Ising model on the pyrochlore lattice, with J₁, J₂, J₃′, J₄, J₅ and J₆

The infinite pyrochlore lattice has sites (0,0,0), (1,1,0), (1,0,1), (0,1,1), repeated with periods (2,2,0), (2,0,2) and (0,2,2), with metric R² = x² + y² + z². Each site has a spin σ = ±1, and H = Σ J σᵢσⱼ, counting each pair once, with couplings labelled by symmetry class.

class | R² | example | pairs per site
1 | 2 | (0,0,0) to (1,1,0) | 3
2 | 6 | (0,0,0) to (2,−1,1) | 6
3′ | 8 | (0,0,0) to (2,2,0), a site at its midpoint | 3
4 | 10 | (0,0,0) to (−3,1,0) | 6
5 | 14 | (0,0,0) to (3,2,1) | 12
6 | 16 | (0,0,0) to (4,0,0) | 3

Bound the ground-state energy per site, E₀, for (J₁, J₂, J₃′, J₄, J₅, J₆) = (−4, 4, 1, 1, 1, −1), (−5, −1, −2, 2, −1, −1), (−10, −7, −10, 10, 3, 6) and (12, −2, 4, 3, 2, 2).

With spatial averages C = ⟨σᵢσⱼ⟩, the energy per site is E = 3J₁C₁ + 6J₂C₂ + 3J₃′C₃′ + 6J₄C₄ + 12J₅C₅ + 3J₆C₆. An inequality that holds in every state of a small cluster can be averaged over all the cluster's symmetry images. That makes it a linear constraint on these moments in any configuration, periodic or not. Below, a, b, c, … are the values on a cluster's sites, in order, and brackets give the classes of their pairs. Each step adds a constraint that the last optimum violates, and minimizes E again. The steps were picked from a wider search, with the final certificate known.

For (−4, 4, 1, 1, 1, −1), E = −12C₁ + 24C₂ + 3C₃′ + 6C₄ + 12C₅ − 3C₆. Term by term, E ≥ −60 at the moments (C₁, C₂, C₃′, C₄, C₅, C₆) = (1, −1, −1, −1, −1, 1).
On the equilateral triangle a (2,2,0), b (1,0,1), c (3,1,2) [all pairs in class 2], ⟨(a+b+c)²⟩ = 3 + 6C₂ ≥ 1, as the sum is odd, so L₁ = 1 + 3C₂ ≥ 0. It was −2 at the last optimum; now linear programming gives E ≥ −44 at (1, −1/3, −1, −1, −1, 1).
On the triangle a (−1,−1,0), b (0,0,0), c (1,0,1) [ab, bc in class 1; ac in 2], (a−b+c)² ≥ 1 gives L₂ = 1 − 2C₁ + C₂ ≥ 0. It was −4/3; now E ≥ −36 at (1/3, −1/3, −1, −1, −1, 1).
On (3,1,−2), (0,0,0), (2,3,1) [all pairs in class 5], (a+b+c)² ≥ 1 gives L₃ = 1 + 3C₅ ≥ 0. It was −2; now E ≥ −28 at (1/3, −1/3, −1, −1, −1/3, 1).
On (0,0,0), (4,0,0), (1,1,0) [ac in 1; bc in 4; ab in 6], (b+c−a)² ≥ 1 gives L₄ = 1 − C₁ + C₄ − C₆ ≥ 0. It was −4/3; now E ≥ −24 at (1/3, −1/3, −1, −1, −1/3, −1/3).
On (0,0,0), (1,1,0), (2,2,0) [ab, bc in 1; ac in 3′], (a−b+c)² ≥ 1 gives L₅ = 1 − 2C₁ + C₃′ ≥ 0. It was −2/3; now E ≥ −22 at (1/3, −1/3, −1/3, −1, −1/3, −1/3).
On (0,0,0), (−1,3,0), (−3,0,1) [ab, ac in 4; bc in 5], (a+b+c)² ≥ 1 gives L₆ = 1 + 2C₄ + C₅ ≥ 0. It was −4/3; now E ≥ −20 at (1/3, −1/3, −1/3, −1/3, −1/3, 1/3).
On a (2,1,−1), b (0,0,0), c (4,0,0), d (3,2,1), e (1,−1,2) [ab, ac, ad, be, cd in 2; ae, bd, ce, de in 5; bc in 6], ⟨(a+b+c+d+e)²⟩ = 5 + 10C₂ + 8C₅ + 2C₆ ≥ 1, so L₇ = 2 + 5C₂ + 4C₅ + C₆ ≥ 0. It was −2/3; now E ≥ −18 at (1/3, −1/3, −1/3, −3/7, −1/7, 5/21).
The certificate is E + 18 = 3L₁ + 6L₄ + 3L₅ + 3L₇, in which no term is negative. From above, a search of periodic cells suggests σ = −1 only where y ≡ 0, 3 mod 4 (8-site cell). Per cell 8 of 24, 32 of 48, 16 of 24, 16 of 48, 64 of 96 and 0 of 24 pairs are antiparallel, and the moments are (1/3, −1/3, −1/3, 1/3, −1/3, 1), so E₀ = −18.
Relative to the ordering energy (a uniformly random configuration’s energy minus this one’s), 18, the gap went 233%, 144%, 100%, 56%, 33%, 22%, 11%, 0, and dropping one constraint reopens it to 33% (L₁), 22% (L₄), 11% (L₅) or 11% (L₇). The simpler choice of σ = −1 only where z ≡ 0 mod 2 (4-site cell) has moments (−1/3, −1/3, 1, −1/3, −1/3, 1), so the certificate's nonzero term is L₅ = 8/3, and it lies 3·(8/3) = 8 above the lower bound.

For (−5, −1, −2, 2, −1, −1), E = −15C₁ − 6C₂ − 6C₃′ + 12C₄ − 12C₅ − 3C₆. With L₁ to L₇, E ≥ −48 at (1, 1, 1, −1, 1, −1).
On (3,0,−1), (0,0,0), (2,3,1) [ab in 4; ac, bc in 5], (a+b−c)² ≥ 1 gives L₈ = 1 + C₄ − 2C₅ ≥ 0. It was −2; now E ≥ −174/5 at (1, 1, 1, −3/5, 1/5, −3/5).
On (0,0,0), (1,1,0), (3,2,1) [ab in 1; bc in 2; ac in 5], (a−b+c)² ≥ 1 gives L₉ = 1 − C₁ − C₂ + C₅ ≥ 0. It was −4/5; now E ≥ −30 at (1, 1, 1, 1, 1, 1).
The certificate is E + 30 = 3L₄ + 9L₈ + 6L₉ + 6(1 − C₁) + 6(1 − C₃′). Take σ = +1 everywhere. Per cell 0 of 12, 0 of 24, 0 of 12, 0 of 24, 0 of 48 and 0 of 12 pairs are antiparallel, which matches the optimum, so E₀ = −30.
Relative to the ordering energy, 30, the gap went 60%, 16%, 0, and dropping one constraint reopens it to 8.0% (L₄), 60% (L₈) or 16% (L₉). For general couplings the multipliers are −3J₆ on L₄, 6J₄ + 3J₆ on L₈, 12J₄ + 12J₅ + 6J₆ on L₉, −3J₁ − 12J₄ − 12J₅ − 3J₆ on (1 − C₁), −6J₂ − 12J₄ − 12J₅ − 6J₆ on (1 − C₂) and −3J₃′ on (1 − C₃′). Varying J₆ alone, the proof holds for −2 ≤ J₆ ≤ −1.

For (−10, −7, −10, 10, 3, 6), E = −30C₁ − 42C₂ − 30C₃′ + 60C₄ + 36C₅ + 18C₆. With L₁ to L₉, E ≥ −624/5 at (1/5, 1, 1, −3/5, 1/5, −1).
On (3,−1,0), (0,0,0), (1,0,1) [bc in 1; ac in 2; ab in 4], (a+b−c)² ≥ 1 gives L₁₀ = 1 − C₁ − C₂ + C₄ ≥ 0. It was −4/5; now E ≥ −112 at (−1/3, 1, 1, −1/3, −1/3, −1).
On (0,0,0), (4,0,0), (2,3,1) [ac, bc in 5; ab in 6], (a+b+c)² ≥ 1 gives L₁₁ = 1 + 2C₅ + C₆ ≥ 0. It was −2/3; now E ≥ −105 at (−1/2, 1, 1, −1/2, 0, −1).
On (3,0,−1), (0,0,0), (2,2,0) [ac in 2; bc in 3′; ab in 4], (a+b−c)² ≥ 1 gives L₁₂ = 1 − C₂ − C₃′ + C₄ ≥ 0. It was −3/2; now E ≥ −78 at (1/2, 0, 1/2, −1/2, 0, −1).
On the tetrahedron a (4,0,0), b (2,−2,0), c (2,0,2), d (0,0,0) [ab, bc, cd in 3′; da in 6], one of a = b, b = c, c = d, d ≠ a must fail. Their failure rates obey 3(1 − C₃′)/2 + (1 + C₆)/2 ≥ 1, or L₁₃ = 2 − 3C₃′ + C₆ ≥ 0. It was −1/2; now E ≥ −76 at (5/9, 1/9, 5/9, −1/3, −1/3, −1/3).
On (−2,−2,0), (0,0,0), (1,0,1) [bc in 1; ab in 3′; ac in 5], (a−b+c)² ≥ 1 gives L₁₄ = 1 − C₁ − C₃′ + C₅ ≥ 0. It was −4/9; now E ≥ −528/7 at (3/7, 1/7, 3/7, −3/7, −1/7, −5/7).
On a (1,2,−1), b (0,0,0), c (2,2,0), d (2,−1,1), e (0,1,1), f (2,3,1), g (2,0,2), k (3,1,2), add these lines, whose means follow the arrows:
  dg − ac − 2gk → −2C₁
  ab − (ck + dk + eg + fk) → −3C₂
  −(bc + bg + de) → −3C₃′
  ek + fg → 2C₄
  ak + bk − ag → C₅
  df → C₆
  cg − ef → 0, in a further class 3, with R² = 8
Over 2⁸ states the least sum is −4, so L₁₅ = 4 − 2C₁ − 3C₂ − 3C₃′ + 2C₄ + C₅ + C₆ ≥ 0. It was −2/7; now E ≥ −147/2 at (1/4, 1/4, 1/4, −1/2, 0, −1).
On (0,0,0), (4,0,0), (2,−1,1) [ac, bc in 2; ab in 6], (a+b−c)² ≥ 1 gives L₁₆ = 1 − 2C₂ + C₆ ≥ 0. It was −1/2; now E ≥ −73 at (1/2, 0, 1/3, −1/2, 0, −1).
The certificate is E + 73 = 15L₆ + 10L₁₀ + (11/2)L₁₁ + 10L₁₅ + L₁₆ + (3/2)(1 + C₆). Take σ = −1 only at (0,0,0), (1,1,0), (2,2,0), (3,3,0), (1,0,1), (0,1,1), (3,2,1), (0,3,3), with periods (2,0,2), (2,4,−2), (−2,4,2) (16-site cell). Per cell 12 of 48, 48 of 96, 16 of 48, 72 of 96, 96 of 192 and 48 of 48 pairs are antiparallel, which matches the optimum, so E₀ = −73.
Relative to the ordering energy, 73, the gap went 71%, 53%, 44%, 6.8%, 4.1%, 3.3%, 0.68%, 0, and dropping one constraint reopens it to 12% (L₆), 1.9% (L₁₀), 1.5% (L₁₁), 3.3% (L₁₅) or 0.68% (L₁₆). As C₄ = −1/2 + (1/2)L₆ − (1/4)L₁₁ + (1/4)(1 + C₆), any configuration within ε of E₀ has −1/2 − (1/22)ε ≤ C₄ ≤ −1/2 + (1/6)ε.

For (12, −2, 4, 3, 2, 2), E = 36C₁ − 12C₂ + 12C₃′ + 18C₄ + 24C₅ + 6C₆. With L₁ to L₁₆, E ≥ −68 at (−1, 1, −1, −1/3, −1/3, 1).
On a (0,0,0), b (−3,1,0), c (−3,0,1), d (0,1,1), e (0,2,2), add:
  ad + bc + de → 3C₁
  ae → C₃′
  ab + ac + bd + cd → 4C₄
  be + ce → 2C₅
Over 2⁵ states the least sum is −2, so L₁₇ = 2 + 3C₁ + C₃′ + 4C₄ + 2C₅ ≥ 0. It was −4; now E ≥ −50 at (−1, 1, −1, 2/3, −1/3, 1).
On a (2,1,−1), b (0,0,0), c (4,0,0), d (1,1,0), e (2,2,0), f (2,−1,1), g (1,0,1), k (0,1,1), l (4,1,1), m (2,0,2), add:
  2cl + ad + ae + bd + bg + de + dk + fg + fm + gk + gm → 12C₁
  −(ab + bf + ek + km) − 2(ac + ag + cf + df + dm + eg + el + lm) → −20C₂
  ak + be + bm + fk → 4C₃′
  2(cd + cg + dl + gl) − 2(am + ef) → 4C₄
  2(bc + kl) → 4C₆
Over 2¹⁰ states the least sum is −12, so L₁₈ = 3 + 3C₁ − 5C₂ + C₃′ + C₄ + C₆ ≥ 0. It was −13/3; now E ≥ −219/5 at (−1, −1/10, −1, 2/3, −1/3, −1/6).
On a (0,−1,−1), b (−1,0,−1), c (2,1,−1), d (1,2,−1), e (−1,−1,0), f (0,0,0), g (1,1,0), k (2,2,0), l (2,−1,1), m (1,0,1), o (0,1,1), p (−1,2,1), r (1,−1,2), s (2,0,2), t (−1,1,2), u (0,2,2), add:
  8(fg + fm + fo + gm + go + mo) + 6(af + bf + cg + dg + ef + gk + lm + mr + ms + op + ot + ou) + 2(ab + ae + be + cd + ck + dk + lr + ls + pt + pu + rs + tu) → 144C₁
  3(ag + am + bg + bo + cf + cm + df + do + em + eo + fl + fp + fr + ft + gl + gp + gs + gu + km + ko + mt + mu + or + os) → 72C₂
  4(ao + bm + co + dm + eg + fk + fs + fu + gr + gt + lo + mp) → 48C₃′
  2(ad + ar + bc + bt + cs + du + el + ep + kl + kp + ru + st) → 24C₄
  3(ak + ap + as + at + bk + bl + br + bu + ce + cp + cr + cu + de + dl + ds + dt + es + eu + kr + kt + lt + lu + pr + ps) → 72C₅
Over 2¹⁶ states the least sum is −56, so L₁₉ = 7 + 18C₁ + 9C₂ + 6C₃′ + 3C₄ + 9C₅ ≥ 0. It was −189/10; now E ≥ −306/11 at (−163/297, 10/33, 5/9, −2/33, −1/3, −1/3).
On a (2,0,−2), b (3,0,−1), c (2,1,−1), d (2,−2,0), e (3,−1,0), f (0,0,0), g (4,0,0), k (1,1,0), l (2,2,0), m (2,−1,1), o (1,0,1), p (2,0,2), add:
  3(ab + ac + bg + cl + de + dm + eg + fk + fo + kl + mp + op) → 36C₁
  −2(bk + bm + ce + co + eo + km) − 4(ae + ak + bd + bl + cf + cg + do + ep + fm + gm + kp + lo) → −60C₂
  am + ao + bf + bp + cd + cp + dk + ef + el + gk + go + lm → 12C₄
  8(ap + dl + fg) → 24C₆
Over 2¹² states the least sum is −36, so L₂₀ = 3 + 3C₁ − 5C₂ + C₄ + 2C₆ ≥ 0. It was −8/9, but (−25/99, 10/33, −1/3, −2/33, −1/3, −1/3) still reaches −306/11.
On a (2,0,−2), b (3,1,−2), c (3,0,−1), d (2,1,−1), e (3,−1,0), f (0,0,0), g (4,0,0), k (1,1,0), l (2,2,0), m (3,3,0), o (2,−1,1), p (1,0,1), r (0,1,1), s (4,1,1), t (3,2,1), u (2,3,1), v (2,0,2), w (3,1,2), add:
  3(eo + gs + vw) + 2(cd + kp + lt) + ac + ad + bc + bd + dk + dl + fk + fp + kl + kr + lm + lu + mt + pr + tu − 2(ab + fr + mu) → 24C₁
  −(ck + cl + dp + dt + es + ev + go + gw + kt + lp + ow + sv) − 2(de + dg + ko + kv + ls + lw) → −24C₂
  2(ag + al + be + bk + dr + du + fl + fv + km + mw + or + su) → 24C₃′
  3(cv + cw + et + gp + ot + ps) + 2(dv + dw + el + gk + ks + lo) + ao + ap + bs + bt + cf + cm + ef + gm + pu + rt + rw + uv → 42C₄
  3(am + ar + bf + bu + fu + mr) + as + at + bo + bp + cr + cu + er + ft + fw + gu + mp + mv → 30C₅
  2(av + bw + em + fg + ou + rs) → 12C₆
Over 2¹⁸ states the least sum is −36, so L₂₁ = 6 + 4C₁ − 4C₂ + 4C₃′ + 7C₄ + 5C₅ + 2C₆ ≥ 0. It was −31/99; now E ≥ −15132/547 at (−467/1641, 517/1641, −141/547, −91/1641, −1/3, −141/547).
On a cluster of 15 sites, optimized weights (not listed), checked on all 2¹⁵ states, give L₂₂ = 50 + 46C₁ − 47C₂ + 16C₃′ + 27C₄ + 53C₅ + 11C₆ ≥ 0. It was −2200/547; now E ≥ −55092/2057 at (−1777/6171, 157/561, −61/187, −521/6171, −1457/6171, −61/187).
The certificate is E + 55092/2057 = (28830/22627)L₁₇ + (8946/22627)L₁₈ + (19770/22627)L₁₉ + (2472/2057)L₂₀ + (8958/22627)L₂₁ + (4956/22627)L₂₂. Take σ = −1 only at (1,1,−4), (1,0,−3), (2,0,−2), (−1,1,−2), (3,1,−2), (0,2,−2), (1,−2,−1), (4,−1,−1), (−2,1,−1), (1,2,−1), (4,3,−1), (3,4,−1), (0,−4,0), (1,−3,0), (−1,−1,0), (−4,0,0), (0,0,0), (4,0,0), (2,2,0), (−1,3,0), (0,4,0), (−1,−2,1), (3,−2,1), (2,−1,1), (5,0,1), (−4,1,1), (0,1,1), (−1,2,1), (2,3,1), (0,5,1), (0,−2,2), (1,−1,2), (−2,0,2), (3,1,2), (4,2,2), (1,3,2), (−2,4,2), (3,5,2), (2,−3,3), (4,−1,3), (−1,0,3), (3,0,3), (−3,2,3), (1,2,3), (4,3,3), (3,4,3), (2,−2,4), (−1,−1,4), (2,2,4), (−1,3,4), (0,4,4), (1,0,5), (0,1,5), (3,2,5), with periods (6,6,0), (6,0,6), (0,6,6) (108-site cell). Per cell 216 of 324, 224 of 648, 208 of 324, 336 of 648, 768 of 1296 and 160 of 324 pairs are antiparallel, and the moments are (−1/3, 25/81, −23/81, −1/27, −5/27, 1/81), so −55092/2057 ≤ E₀ ≤ −652/27. The gap, (28830/22627)·(16/81) + (8946/22627)·(4/27) + (19770/22627)·(8/27) + (2472/2057)·(4/9) + (8958/22627)·(92/81) + (4956/22627)·(400/81) = 146320/55539, comes from L₁₇ = 16/81, L₁₈ = 4/27, L₁₉ = 8/27, L₂₀ = 4/9, L₂₁ = 92/81 and L₂₂ = 400/81. The search did not close it.
Relative to the ordering energy, 652/27, the gap went 182%, 107%, 81%, 15%, 15%, 15%, 11%, and dropping one constraint widens it to 17% (L₁₇), 14% (L₁₈), 73% (L₁₉), 13% (L₂₀), 12% (L₂₁) or 15% (L₂₂). The simpler choice of σ = −1 only at (0,2,−2), (0,3,−1), (0,0,0), (1,1,0), (2,2,0), (−1,3,0), (0,4,0), (0,1,1), (−1,2,1), (1,4,1), (2,0,2), (3,1,2), (1,3,2), (0,3,3), (1,0,5), (0,1,5), with periods (2,4,−2), (−2,4,2), (2,0,6) (32-site cell) has moments (−1/4, 1/4, −1/3, 0, −5/24, −1/4), so the certificate's nonzero terms are L₁₇ = 1/2, L₁₈ = 5/12, L₁₉ = 7/8, L₂₀ = 1/2, L₂₁ = 9/8 and L₂₂ = 61/8, and it lies (28830/22627)·(1/2) + (8946/22627)·(5/12) + (19770/22627)·(7/8) + (2472/2057)·(1/2) + (8958/22627)·(9/8) + (4956/22627)·(61/8) = 17619/4114 above the lower bound.

The searches whose results were kept took 8 s.